Where Temple's bound loses for ¹Σ⁺, ³Σ⁺ and ³Π in He₅H⁹⁺ (line, R = 1.25 bohr)

Two electrons move in the continuum around fixed nuclei: He(1), He(2), He(3), He(4), He(5) and H lie on a line in that order, with spacing R, where R = 1.25. In atomic units Ĥ = h₁ + h₂ + 1/r₁₂, with h = −∇²/2 − 2/r_He(1) − 2/r_He(2) − 2/r_He(3) − 2/r_He(4) − 2/r_He(5) − 1/r_H. Energies omit the nuclear repulsion, 2/1.25 + 4·4/1.25 + 2/2.5 + 3·4/2.5 + 2/3.75 + 2·4/3.75 + 2/5 + 4/5 + 2/6.25 ≈ 24.187. The point group is C∞v, of whose rotations about the z axis only multiples of 45° are used to sort the states. In each of the sectors ¹Σ⁺ (totally symmetric), ³Σ⁺ and ³Π (transforming like x), the levels are E₀ ≤ E₁ ≤ …, with each multiplet counted once. How is a trial function's residual spread over kinetic energy, and what does weighting it gain?

Bounds are rounded outwards (lower ones and ρ down, upper ones up), and gaps and percentages come from the printed numbers. Gaps, w and w·m are rounded up, and shares of ‖r‖² down.

Certified lower bounds on the levels of h include −7.367 (1σ), −6.800 (2σ), −6.174 (3σ), −4.538 (1π) and −4.009 (2π). Their sums bound the levels of Ĥ, as the repulsion is positive. Bazley's projection, 1/r₁₂ ≥ (Q r₁₂ Q)⁻¹ with Q spanned by the pairs of 33 orbitals, restores part of it:

sector | some low configurations without repulsion | Bazley's E₀ ≥ | Bazley's E₁ ≥
¹Σ⁺ | (1σ)² −14.734, 1σ 2σ −14.167, (2σ)² −13.600 | −13.909 | −13.308
³Σ⁺ | 1σ 2σ −14.167, 1σ 3σ −13.541, 2σ 3σ −12.974 | −13.671 | −13.013
³Π | 1σ 1π −11.905, 1σ 2π −11.376, 2σ 1π −11.338 | −11.312 | −10.921

For a normalized ψ of K symmetrized correlated Gaussians, λ = ⟨Ĥ⟩ is an upper bound and r = (Ĥ − λ)ψ is the residual. If λ < ρ ≤ E₁, then (Ĥ − E₀)(Ĥ − ρ) ≥ 0, which gives Temple's E₀ ≥ λ − ‖r‖²/(ρ − λ). Even with half its kinetic energy, h is certified to stay above −11.8. So with T the electrons' kinetic energy and any s > 0, Ĥ + c ≥ (T + s)/2 for c = 23.6 + s/2. Dividing the product by Ĥ + c discounts the residual's short wavelengths, and gives the weighted bound E₀ ≥ λ − μ(ρ + c)/(ρ − λ) for a certified μ ≥ 2⟨r|(T + s)⁻¹|r⟩. Both norms are rounded up far enough to cover the rounding of λ.

Both norms come from m(t) = ⟨r|exp(−tT)|r⟩, in which kinetic energies above about 1/t are damped: ‖r‖² = m(0), and μ must be at least 2∫exp(−st)m(t)dt over t > 0. That integrand is convex, so trapezoids overestimate it, and any μ ≥ Σ w·m will do. The weight w is exp(−st) times the lengths of the intervals beside t, with 2/s for the unbounded one. Each sector's first table has m for several bases, and that sum for the largest, all rounded up. Its second compares some smaller bases' gaps with their error, estimated by the height δ of their λ above the best one.

¹Σ⁺ has ρ = −13.308, s = 5 and c = 26.1:

t | m, K = 16 | m, K = 64 | m, K = 256 | w | w·m
0 | 7.48 | 3.25 | 0.626 | 2.00×10⁻⁵ | 1.26×10⁻⁵
2×10⁻⁵ | not computed | not computed | 0.144 | 0.000100 | 1.44×10⁻⁵
0.0001 | not computed | not computed | 0.0513 | 0.000480 | 2.47×10⁻⁵
0.0005 | not computed | 0.782 | 0.0157 | 0.00190 | 2.99×10⁻⁵
0.002 | 2.74 | 0.313 | 0.00544 | 0.00941 | 5.12×10⁻⁵
0.01 | 1.06 | 0.0857 | 0.00140 | 0.0457 | 6.40×10⁻⁵
0.05 | 0.254 | 0.0160 | 0.000225 | 0.148 | 3.33×10⁻⁵
0.2 | 0.0409 | 0.00203 | 2.06×10⁻⁵ | 0.203 | 4.19×10⁻⁶

The sum is at most 0.000235. With μ = 0.000235 and λ = −13.87561 the gap is 0.000235·12.792/0.56761 ≤ 0.00530, against Temple's 0.626/0.56761 ≤ 1.11. So E₀ ∈ [−13.88091, −13.87561].

K | λ | δ | ‖r‖² | μ | Temple gap/δ | weighted gap/δ
4 | −13.445 | 0.431 | 10.6 | 0.452 | 180 | 98
8 | −13.659 | 0.217 | 10.1 | 0.287 | 133 | 48
16 | −13.787 | 0.0886 | 7.48 | 0.137 | 176 | 41
32 | −13.849 | 0.0266 | 5.30 | 0.0478 | 368 | 42

³Σ⁺ has ρ = −13.013, s = 5 and c = 26.1:

t | m, K = 16 | m, K = 64 | m, K = 256 | w | w·m
0 | 8.00 | 2.90 | 0.549 | 2.00×10⁻⁵ | 1.10×10⁻⁵
2×10⁻⁵ | not computed | not computed | 0.0984 | 0.000100 | 9.84×10⁻⁶
0.0001 | not computed | not computed | 0.0344 | 0.000480 | 1.66×10⁻⁵
0.0005 | not computed | 0.561 | 0.0109 | 0.00190 | 2.08×10⁻⁵
0.002 | 2.90 | 0.228 | 0.00394 | 0.00941 | 3.71×10⁻⁵
0.01 | 0.975 | 0.0681 | 0.00106 | 0.0457 | 4.85×10⁻⁵
0.05 | 0.216 | 0.0137 | 0.000163 | 0.148 | 2.42×10⁻⁵
0.2 | 0.0323 | 0.00166 | 1.55×10⁻⁵ | 0.203 | 3.15×10⁻⁶

The sum is at most 0.000172. With μ = 0.000172 and λ = −13.65981 the gap is 0.000172·13.087/0.64681 ≤ 0.00349, against Temple's 0.549/0.64681 ≤ 0.849. So E₀ ∈ [−13.66330, −13.65981].

K | λ | δ | ‖r‖² | μ | Temple gap/δ | weighted gap/δ
4 | −13.217 | 0.443 | 10.8 | 0.417 | 120 | 60
8 | −13.453 | 0.207 | 9.75 | 0.276 | 107 | 40
16 | −13.582 | 0.0778 | 8.00 | 0.128 | 181 | 38
32 | −13.637 | 0.0228 | 5.51 | 0.0429 | 387 | 39

³Π has ρ = −10.921, s = 5 and c = 26.1 (its Gaussians also reach ³Φ, which Bazley's bound puts above −10.017):

t | m, K = 16 | m, K = 64 | m, K = 256 | w | w·m
0 | 3.49 | 1.37 | 0.304 | 0.000100 | 3.04×10⁻⁵
0.0001 | not computed | not computed | 0.0248 | 0.000500 | 1.24×10⁻⁵
0.0005 | not computed | 0.269 | 0.00879 | 0.00190 | 1.68×10⁻⁵
0.002 | 1.13 | 0.119 | 0.00391 | 0.00941 | 3.68×10⁻⁵
0.01 | 0.436 | 0.0432 | 0.00163 | 0.0457 | 7.45×10⁻⁵
0.05 | 0.136 | 0.0111 | 0.000421 | 0.148 | 6.24×10⁻⁵
0.2 | 0.0261 | 0.00156 | 5.78×10⁻⁵ | 0.203 | 1.18×10⁻⁵

The sum is at most 0.000246. With μ = 0.000246 and λ = −11.2868 the gap is 0.000246·15.179/0.3658 ≤ 0.0103, against Temple's 0.304/0.3658 ≤ 0.832. So E₀ ∈ [−11.2971, −11.2868].

K | λ | δ | ‖r‖² | μ | Temple gap/δ | weighted gap/δ
4 | −11.033 | 0.254 | 5.69 | 0.273 | 200 | 146
8 | −11.167 | 0.120 | 4.86 | 0.142 | 165 | 73
16 | −11.241 | 0.0458 | 3.49 | 0.0633 | 238 | 66

At most 2.72 m(t) of ‖r‖² can lie at kinetic energies T < 1/t, so the rest lies higher. That share is shown for the largest basis, using a lower bound on its ‖r‖². The table also gives the factors by which the error and the two norms fall as K grows, and the enclosure's width relative to the ionization energy (the ion's ground energy, from a separate trial function, less this level's upper bound: −7.364 + 13.875 = 6.511 for ¹Σ⁺, −7.364 + 13.659 = 6.295 for ³Σ⁺, −7.364 + 11.286 = 3.922 for ³Π).

sector | share of ‖r‖² | K | δ falls by | μ by | ‖r‖² by | width | seconds for the largest basis
¹Σ⁺ | 1 − 2.72·0.0513/0.625 ≥ 77% at T > 10000 | 8 → 32 | 8.2 | 6.0 | 1.9 | 0.081% | 31
³Σ⁺ | 1 − 2.72·0.0344/0.548 ≥ 82% at T > 10000 | 8 → 32 | 9.1 | 6.4 | 1.8 | 0.055% | 33
³Π | 1 − 2.72·0.0248/0.303 ≥ 77% at T > 10000 | 4 → 16 | 5.5 | 4.3 | 1.6 | 0.26% | 59